A parabolic quantum dot with Dresselhaus coupling in a magnetic field

An electron in the continuum plane has H = ½π² + 1.125r² + 1.25(σ_xπ_x − σ_yπ_y) − 0.1σ_z, with π = p + 2(−y, x) for a field B = 4, Pauli matrices σ and ħ = m = e = 1. Enclose E, the second level with J = L_z − σ_z/2 = 3/2.

Bounds, including intermediate ones, are rounded outwards (lower ones down, upper ones up). Relative gaps and percentages come from the printed numbers.

The Fock–Darwin frequencies are Ω = √(2.25 + 4) = 2.5 and Ω ± B/2 = 4.5 and 0.5. With n₊ and n₋ circular quanta, L_z = n₊ − n₋ and the energy is 2.5 + 4.5n₊ + ½n₋ − 0.1σ_z. The coupling raises n₊ while turning ↓ to ↑, with the squared element (1.25·4.5)²(n₊ + 1)/2.5 = (405/32)(n₊ + 1), and raises n₋ while turning ↑ to ↓, with (5/32)(n₋ + 1). The sector is a chain with energies aᵢ and bonds bᵢ from i to i + 1:
i | n₊, n₋, spin | aᵢ | bᵢ²
0 | 1, 0, ↓ | 7.1 | 25.3125
1 | 2, 0, ↑ | 11.4 | 5/32
2 | 2, 1, ↓ | 12.1 | 37.96875
3 | 3, 1, ↑ | 16.4 | 0.3125
4 | 3, 2, ↓ | 17.1 | 50.625
5 | 4, 2, ↑ | 21.4 | 0.46875
6 | 4, 3, ↓ | 22.1 | 63.28125
7 | 5, 3, ↑ | 26.4 | 0.625

Cutting the chain gives upper bounds. For lower bounds, Cauchy–Schwarz trades each bond b of the tail for shifts −w and −b²/w of its two sites. If the tail then stays above ε, there are at most as many levels below ε as negative pivots dᵢ = aᵢ − ε − bᵢ²/dᵢ₊₁.

Keep 3 sites, with w alternating between 4.4 and 0.063 from b₂ on. Site 3 becomes 16.4 − 0.063 − 37.96875/4.4 ≥ 7.7, and site 4 becomes 17.1 − 4.4 − 0.3125/0.063 ≥ 7.7. Every two sites these rise by 2.1 and 2.5. At ε = 7.6:
  d₂ = 4.5 − 4.4 ≈ 0.100
  d₁ = 3.8 − (5/32)/0.100 ≈ 2.24
  d₀ = −0.5 − 25.3125/2.24 ≈ −12
With one negative pivot, E ≥ 7.6. The plain cut at ε = 12.2 has
  d₂ = −0.1
  d₁ = −0.8 + (5/32)/0.100 ≈ 0.763
  d₀ = −5.1 − 25.3125/0.763 ≈ −38
With two negative pivots, E ≤ 12.2.

Keep 6 sites, with w alternating between 0.043 and 3.4 from b₅ on. Site 6 becomes 22.1 − 3.4 − 0.46875/0.043 ≥ 7.798837, and site 7 becomes 26.4 − 0.043 − 63.28125/3.4 ≥ 7.744867. Every two sites these rise by 1.4 and 1.3. At ε = 7.703066:
  d₅ = 13.696934 − 0.043 ≈ 13.653934
  d₄ = 9.396934 − 50.625/13.653934 ≈ 5.6892114
  d₃ = 8.696934 − 0.3125/5.6892114 ≈ 8.64200547
  d₂ = 4.396934 − 37.96875/8.64200547 ≈ 0.00342255
  d₁ = 3.696934 − (5/32)/0.00342255 ≈ −41.956
  d₀ = −0.603066 + 25.3125/41.956 ≈ 0.00024
With one negative pivot, E ≥ 7.703066. The plain cut at ε = 7.703105 has
  d₅ = 13.696895
  d₄ = 9.396895 − 50.625/13.696895 ≈ 5.700801834
  d₃ = 8.696895 − 0.3125/5.700801834 ≈ 8.6420781498
  d₂ = 4.396895 − 37.96875/8.6420781498 ≈ 0.003420497
  d₁ = 3.696895 − (5/32)/0.003420497 ≈ −41.9836
  d₀ = −0.603105 + 25.3125/41.9836 ≈ −0.00019
With two negative pivots, E ≤ 7.703105.

In exact arithmetic, with gaps relative to the oscillator energy 2.5:
sites | first w | lower | upper | relative gap | seconds
2 | 0.61 | 7.3 | 14.8 | 3.0 | 0.03
3 | 4.4 | 7.6 | 12.2 | 1.8 | 0.04
4 | 0.057 | 7.702 | 7.722 | 0.0080 | 0.04
5 | 3.8 | 7.7027 | 7.7104 | 0.0031 | 0.04
6 | 0.043 | 7.703066 | 7.703105 | 1.6e-5 | 0.04
8 | 0.039 | 7.703067187 | 7.703067212 | 1.0e-8 | 0.04

The eigenstate's weights on sites 0 to 5 are about 0.0034, 4.9e-5, 0.6579, 0.3345, 0.0032 and 8.8e-4 (uncertified). They give ⟨σ_z⟩ ≈ −0.329. Second-order perturbation theory from site 1 gives 11.4 + 25.3125/4.3 − (5/32)/0.7 ≈ 17.063, which is above the best upper bound by 374% of 2.5.

The lowest level at six values of J:
J | without the coupling | lower | upper
3/2 | 7.1 | 3.76977 | 3.76978
1/2 | 2.6 | 0.58529 | 0.58530
−1/2 | 2.4 | 0.99344 | 0.99345
−3/2 | 2.9 | 1.41097 | 1.41098
−5/2 | 3.4 | 1.83545 | 1.83546
−7/2 | 3.9 | 2.26534 | 2.26535
Of these, J = 1/2 is the lowest.